A one-dimensional cluster ABCD with contact forces

The real line holds one particle A of mass 2, one particle B of mass 9, one particle C of mass 9 and one particle D of mass 2. H = Σpᵢ²/2mᵢ + Σgᵢⱼδ(xᵢ − xⱼ) over six pairs (ħ = 1), where g(AB) = 1, g(AC) = −2, g(AD) = −1, g(BC) = −1, g(BD) = 0 and g(CD) = 0. Is ABCD stable, and where is the bottom E of its spectrum?

Decimal bounds, including those on the margin of stability, are rounded outwards (lower ones down, upper ones up). Percentages come from the printed bounds.

A pair of reduced mass μ has the cusp exp(−κ|x|), with κ = −μg: κ(AB) = −1 × 18/11 = −18/11, κ(AC) = 2 × 18/11 = 36/11, κ(AD) = 1 × 1 = 1, κ(BC) = 1 × 9/2 = 9/2, κ(BD) = 0 × 18/11 = 0 and κ(CD) = 0 × 18/11 = 0. So AC is bound at −½ × 36/11 × 2 = −36/11, AD is bound at −½ × 1 × 1 = −1/2 and BC is bound at −½ × 9/2 × 1 = −9/4.

Hall–Post: the internal kinetic energy is the sum of the pairs' relative ones with weights (mᵢ + mⱼ)/22, and each weight divides that pair's energy. Dropping the AB repulsion leaves E ≥ −(36/11)/(1/2) − (1/2)/(2/11) − (9/4)/(9/11) = −265/22 ≥ −12.0455.

Barta: E is at least the least Hψ/ψ of any positive ψ. The product ψ of the six cusps cancels every δ, and decays in each gap at the rate a = Σκ of the pairs spanning it. With vᵢ = −∂ᵢ ln ψ/mᵢ, the twelve orderings up to reflection have
ordering | a | v | Hψ/ψ = −Σ½mv² | probability, rounded to sum to 1
ABCD | 29/11, 193/22, 1 | −29/22, −15/22, 19/22, 1/2 | −3599/484 | 0.0642
ABDC | 29/11, 193/22, 171/22 | −29/22, −15/22, 1/2, 19/22 | −3599/484 | 0.0082
ACBD | 29/11, 85/22, 1 | −29/22, −3/22, 7/22, 1/2 | −1223/484 | 0.1457
ACDB | 29/11, 85/22, 63/22 | −29/22, −3/22, 1/2, 7/22 | −1223/484 | 0.0509
ADBC | 29/11, 18/11, 171/22 | −29/22, 1/2, −15/22, 19/22 | −3599/484 | 0.0442
ADCB | 29/11, 18/11, 63/22 | −29/22, 1/2, −3/22, 7/22 | −1223/484 | 0.1201
BACD | 63/22, 193/22, 1 | −7/22, −65/22, 19/22, 1/2 | −6191/484 | 0.0591
BADC | 63/22, 193/22, 171/22 | −7/22, −65/22, 1/2, 19/22 | −6191/484 | 0.0076
BCAD | 63/22, 18/11, 1 | −7/22, 3/22, 7/22, 1/2 | −431/484 | 0.3167
BDAC | 63/22, 85/22, 171/22 | −7/22, −1/2, −43/22, 19/22 | −3815/484 | 0.0172
CABD | 171/22, 85/22, 1 | −19/22, 43/22, 7/22, 1/2 | −3815/484 | 0.0494
CBAD | 171/22, 18/11, 1 | −19/22, 15/22, 7/22, 1/2 | −2807/484 | 0.1167
The least value, in BACD and BADC, proves E ≥ −6191/484 ≥ −12.7914. The probabilities go as 1/Πa, and averaging with their unrounded values gives E ≤ −881/220 ≤ −4.0045.

The v need not be a gradient. Squaring ∂ᵢ + mᵢvᵢ proves E ≥ −max Σ½mv² whenever the separation speeds of two neighbours, before and after their exchange, add up to at least −2g: −2 for AB, 4 for AC, 2 for AD, 2 for BC, 0 for BD and 0 for CD. The optimum rounds to this, with v reversed and negated in mirror images.
ordering | v | Σ½mv²
ABCD | −0.65, −0.68, 0.73, 0.41 | 5.06945
ABDC | −0.68, −0.68, 0.41, 0.73 | 5.10935
ACBD | −1.88, −0.17, 0.42, 0.81 | 5.11435
ACDB | −2.04, −0.02, 0.71, 0.32 | 5.1283
ADBC | −1.03, 0.5, −0.59, 0.7 | 5.08235
ADCB | −1.88, 0.52, −0.21, 0.5 | 5.12825
BACD | −0.06, −2.03, 0.43, 0.36 | 5.09875
BADC | −0.04, −2.04, 0.35, 0.42 | 5.0851
BCAD | −0.57, −0.01, 1.53, 1.13 | 5.0803
BDAC | −0.29, −0.84, −1.23, 0.75 | 5.1282
CABD | −0.64, 1.65, 0.13, 0.68 | 5.10415
CBAD | −0.81, 0.63, 0.15, 0.62 | 5.1454
In BACD, for instance, BA has −1.97 − 0.03 = −2 with ABCD, AC has 2.46 + 1.54 = 4 with BCAD and CD has −0.07 + 0.07 = 0 with BADC. Hence E ≥ −5.1454.

For an upper bound, let the rate in a gap depend freely on the two groups that it separates: a = 3.2 for A–BCD, 3.5 for B–ACD, 7.2 for C–ABD, 1.4 for D–ABC, 7.8 for AB–CD, 4.3 for AC–BD and 3.1 for AD–BC.
ordering | probability, rounded to sum to 1 | v | Σ½mv² | contacts Σga
ABCD | 0.0920 | −1.6, −23/45, 32/45, 0.7 | 6.501 | 3.2 − 7.8 = −4.6
ABDC | 0.0179 | −1.6, −23/45, 0.3, 0.8 | 6.706 | 3.2
ACBD | 0.1669 | −1.6, −11/90, 29/90, 0.7 | 3.584 | −6.4 − 4.3 = −10.7
ACDB | 0.0667 | −1.6, −11/90, 0.4, 7/18 | 3.468 | −6.4
ADBC | 0.0450 | −1.6, 0.05, −41/90, 0.8 | 6.376 | −3.2 − 7.2 = −10.4
ADCB | 0.0926 | −1.6, 0.05, −2/45, 7/18 | 3.252 | −3.2 − 3.5 = −6.7
BACD | 0.0841 | −7/18, −2.15, 32/45, 0.7 | 8.069 | 3.5 − 15.6 = −12.1
BADC | 0.0164 | −7/18, −2.15, 0.3, 0.8 | 8.273 | 3.5 − 7.8 = −4.3
BCAD | 0.2116 | −7/18, 2/45, 0.85, 0.7 | 1.902 | −3.5 − 6.2 − 1.4 = −11.1
BDAC | 0.0297 | −7/18, −0.4, −1.45, 0.8 | 5.823 | −4.3 − 14.4 = −18.7
CABD | 0.0742 | −0.8, 1.45, 29/90, 0.7 | 5.940 | −14.4 + 4.3 = −10.1
CBAD | 0.1029 | −0.8, 41/90, 0.85, 0.7 | 5.026 | −7.2 + 3.1 − 1.4 = −5.5
The unrounded entries give E ≤ −4.4917, and sums of 3, 8 and 24 such functions give −4.5584, −4.6253 and −4.6664 (0.65 s).

Against E ≤ −4.6664, relative gaps are 158% for Hall–Post, 174% for Barta and 9.4% for the unrounded v, whose bound is −5.1049 (20 ms). Dropping the AB repulsion lowers that to −6.406. Uncertified, the optimum's multipliers (and the trial state) give probability 0.156 (0.188) to BCAD, 0.105 (0.160) to ACBD and 0.075 (0.101) to ABCD, the trial state's three likeliest orderings, while ⟨δ⟩ is 0.57 (1.16) for AB, 2.94 (2.86) for AC, 1.29 (1.19) for AD, 3.60 (3.58) for BC, 0.67 (0.87) for BD and 0.89 (1.04) for CD.

The same bound on the fragments gives thresholds of at least −4.4468 for D + ABC, at least −4.0287 for B + ACD, −36/11 for AC + BD, −11/4 for AD + BC, at least −2.2501 for A + BCD, at least −0.5001 for C + ABD and 0 for AB + CD. So ABCD is stable, by at least 0.2196, or about 4.7% of |E|.